A one-dimensional complex ABC with contact forces

The real line holds one particle A of mass 1 and charge −1, one particle B of mass 3 and charge −1 and one particle C of mass 2 and charge 3. H = Σpᵢ²/2mᵢ + Σgᵢⱼδ(xᵢ − xⱼ) over three pairs (ħ = 1), with the charges' products g(AB) = 1, g(AC) = −3 and g(BC) = −3. Is ABC stable, and where is the bottom E of its spectrum?

Decimal bounds, including those on the margin of stability, are rounded outwards (lower ones down, upper ones up). Percentages come from the printed bounds.

A pair of reduced mass μ has the cusp exp(−κ|x|), with κ = −μg: κ(AB) = −1 × 3/4 = −3/4, κ(AC) = 3 × 2/3 = 2 and κ(BC) = 3 × 6/5 = 18/5. So AC is bound at −½ × 2 × 3 = −3 and BC is bound at −½ × 18/5 × 3 = −27/5.

Hall–Post: the internal kinetic energy is the sum of the pairs' relative ones with weights (mᵢ + mⱼ)/6, and each weight divides that pair's energy. Dropping the AB repulsion leaves E ≥ −3/(1/2) − (27/5)/(5/6) = −312/25 = −12.4800.

Barta: E is at least the least Hψ/ψ of any positive ψ. The product ψ of the three cusps cancels every δ, and decays in each gap at the rate a = Σκ of the pairs spanning it. With vᵢ = −∂ᵢ ln ψ/mᵢ, the three orderings up to reflection have
ordering | a | v | Hψ/ψ = −Σ½mv² | probability
ABC | 5/4, 28/5 | −5/4, −29/20, 14/5 | −25/32 − 2523/800 − 196/25 = −471/40 | 57/194
ACB | 5/4, 57/20 | −5/4, −4/5, 19/20 | −25/32 − 16/25 − 1083/800 = −111/40 | 56/97
BAC | 57/20, 28/5 | −19/20, −11/4, 14/5 | −1083/800 − 121/32 − 196/25 = −519/40 | 25/194
The least value, in BAC, proves E ≥ −519/40 = −12.9750. The probabilities go as 1/Πa, and averaging gives E ≤ −26127/3880 ≤ −6.7337.

The v need not be a gradient. Squaring ∂ᵢ + mᵢvᵢ proves E ≥ −max Σ½mv² whenever the separation speeds of two neighbours, before and after their exchange, add up to at least −2g: −2 for AB, 6 for AC and 6 for BC. The optimum rounds to this, with v reversed and negated in mirror images.
ordering | v | Σ½mv²
ABC | −1.03, −1.17, 2.27 | 7.7367
ACB | −2.52, −1.03, 1.53 | 7.74745
BAC | −0.57, −2.43, 2.08 | 7.7662
In ABC, for instance, AB has −0.14 − 1.86 = −2 with BAC and BC has 3.44 + 2.56 = 6 with ACB. Hence E ≥ −7.7662.

For an upper bound, let the rate in a gap depend freely on the two groups that it separates: a = 1.7 for A–BC, 3.6 for B–AC and 5.1 for C–AB.
ordering | probability, rounded to sum to 1 | v | Σ½mv² | contacts Σga
ABC | 0.3461 | −1.7, −17/15, 2.55 | 9.874 | 1.7 − 15.3 = −13.6
ACB | 0.4904 | −1.7, −0.95, 1.2 | 4.508 | −5.1 − 10.8 = −15.9
BAC | 0.1635 | −1.2, −1.5, 2.55 | 9.788 | 3.6 − 15.3 = −11.7
The unrounded entries give E ≤ −7.1890, and sums of 3, 8 and 24 such functions give −7.2732, −7.3521 and −7.3638 (0.75 s).

Against E ≤ −7.3638, relative gaps are 69% for Hall–Post, 76% for Barta and 5.2% for the unrounded v, whose bound is −7.7477 (10 ms). Dropping the AB repulsion lowers that to −8.834. Uncertified, the optimum's multipliers (and the trial state) give probability 0.382 (0.454) to ACB, 0.385 (0.368) to ABC and 0.233 (0.178) to BAC, while ⟨δ⟩ is 0.80 (1.09) for AB, 1.93 (1.77) for AC and 3.50 (3.51) for BC.

Thresholds are −27/5 for A + BC, −3 for B + AC and 0 for C + AB. So ABC is stable, by at least 1.9638 and at most 2.3477, against A + BC.